Lower bounds from smaller clusters, for an exciton on a neutral donor with hole mass 20 and electron mass 1 in a plane

Four point charges move in a continuous plane, with H = Σ pᵢ²/2mᵢ + Σᵢ<ⱼ qᵢqⱼ/rᵢⱼ and ħ = 1. Particles 1 to 4 have charges +1, +1, −1, −1 and masses ∞, 20, 1, 1. E is the bottom of the spectrum, with identical particles symmetric in space. Labels such as 13 name groups of particles. Bound E by splitting H.

Bounds are rounded outwards (lower ones down, upper ones up). Gaps, and percentages of them, come from the printed numbers.

If H is split into pieces, E is at least the sum of their ground energies. An attraction −g/r with kinetic energy νk²/2, where the momentum k is conjugate to the separation, has the ground energy −2g²/ν. An isolated pair has ν = 1/mᵢ + 1/mⱼ:
attracting pairs | g | ν | energy alone
13, 14 | 1 | 1 | −2
23, 24 | 1 | 1.05 | −40/21

Drop the repulsions (12, 34) and divide each particle's kinetic energy equally among its attractions. Rounded down, the pairs get ν₁₃ = ν₁₄ = 0.5; ν₂₃ = ν₂₄ = 0.525, so E ≥ −2[2 × 1/0.5 + 2 × 1/0.525] ≥ −15.620. Tuning the shares was found to gain under 1%.

Any combination Σcₙpₙ with cⱼ − cᵢ = 1 (and c₁ = 0) is conjugate to the separation of i and j. A semidefinite program picks
k₁₃ = 0.123p₂ + p₃ + 0.055p₄, ν₁₃ = 0.58
k₁₄ = 0.123p₂ + 0.055p₃ + p₄, ν₁₄ = 0.58
k₂₃ = −0.165p₂ + 0.835p₃ − 0.065p₄, ν₂₃ = 0.594
k₂₄ = −0.165p₂ − 0.065p₃ + 0.835p₄, ν₂₄ = 0.594
To three decimals, Σνk² is 0.05p₂² + 0.998p₃² + 0.998p₄² − 0.001p₃·p₄, and twice the kinetic energy is 0.05p₂² + p₃² + p₄². Unrounded, the latter minus the former is positive semidefinite. So E ≥ −2[2 × 1/0.58 + 2 × 1/0.594] ≥ −13.631.

A triple can also keep part of a repulsion. Each takes a positive part of the kinetic form, which fixes its three ν (rounded here, with their shares of the isolated values; the rest of each is spent in triples that lack that pair). Its energy is at least inf (hφ)/φ for its Hamiltonian h and any φ > 0 (Barta). Here log φ is a polynomial of 255 terms in compactified distances, and Bernstein expansions verify the infimum. With optimized shares:
134: potential −0.41/r₁₃ − 0.41/r₁₄ + 0.5/r₃₄, with ν₁₃ = 0.2551 (26%), ν₁₄ = 0.2551 (26%), ν₃₄ = 0.3717 (19%). Its pair 13 alone would have −1.318, and the triple is above −1.3409.
234: potential −0.4/r₂₃ − 0.4/r₂₄ + 0.5/r₃₄, with ν₂₃ = 0.2553 (24%), ν₂₄ = 0.2553 (24%), ν₃₄ = 0.2037 (10%). Its pair 23 alone would have −1.253, and the triple is above −1.2735.
123 (and likewise 124): potential −0.59/r₁₃ − 0.6/r₂₃ + 0.5/r₁₂, with ν₁₃ = 0.6097 (61%), ν₂₃ = 0.6263 (60%), ν₁₂ = 0.0017 (3.4%). Its pair 23 alone would have −1.150, and the triple is above −1.7693.
So E ≥ −1.3409 − 1.2735 − 2 × 1.7693 ≥ −6.153.

From above, 200 correlated Gaussians give E ≤ −4.797, in ball arithmetic. Relative to that energy:
pieces | E ≥ | gap | seconds
pairs, equal shares | −15.620 | 226% | –
pairs, mixed momenta | −13.631 | 184% | 0.04
triples | −6.153 | 28% | 86
Thus −6.153 ≤ E ≤ −4.797, from the row for triples. Triples close 85% of the gap that pairs leave.

The rest is uncertified. The triples' own trial energies add up to −6.062, so up to about 6.7% of their gap comes from bounding them, and the rest from the splitting. With the repulsions dropped, the best triples would give about −12.7. In the Gaussian state the repulsion is 2.22 (12) and 2.05 (34), or 48% of the pairs' gap of 8.834. Each triple's mean in that state exceeds its bound. The last column is the loss, relative to |E|, of the best splitting without that triple and its copies.
triple | mean | excess, over all copies | loss without it
134 | −0.8306 | 0.5103 | 14%
234 | −0.7316 | 0.5419 | 14%
123 (×2) | −1.6176 | 0.3034 | 82%

The relaxations' optimal ⟨1/r⟩, beside the Gaussian state's:
pairs | coupling | pairs' optimum | triples' optimum | Gaussians
12 | +1 | dropped | 2.0 | 2.22
13, 14 | −1 | 6.90 | 3.8 | 3.53
23, 24 | −1 | 6.73 | 3.7 | 3.40
34 | +1 | dropped | 0.98 | 2.05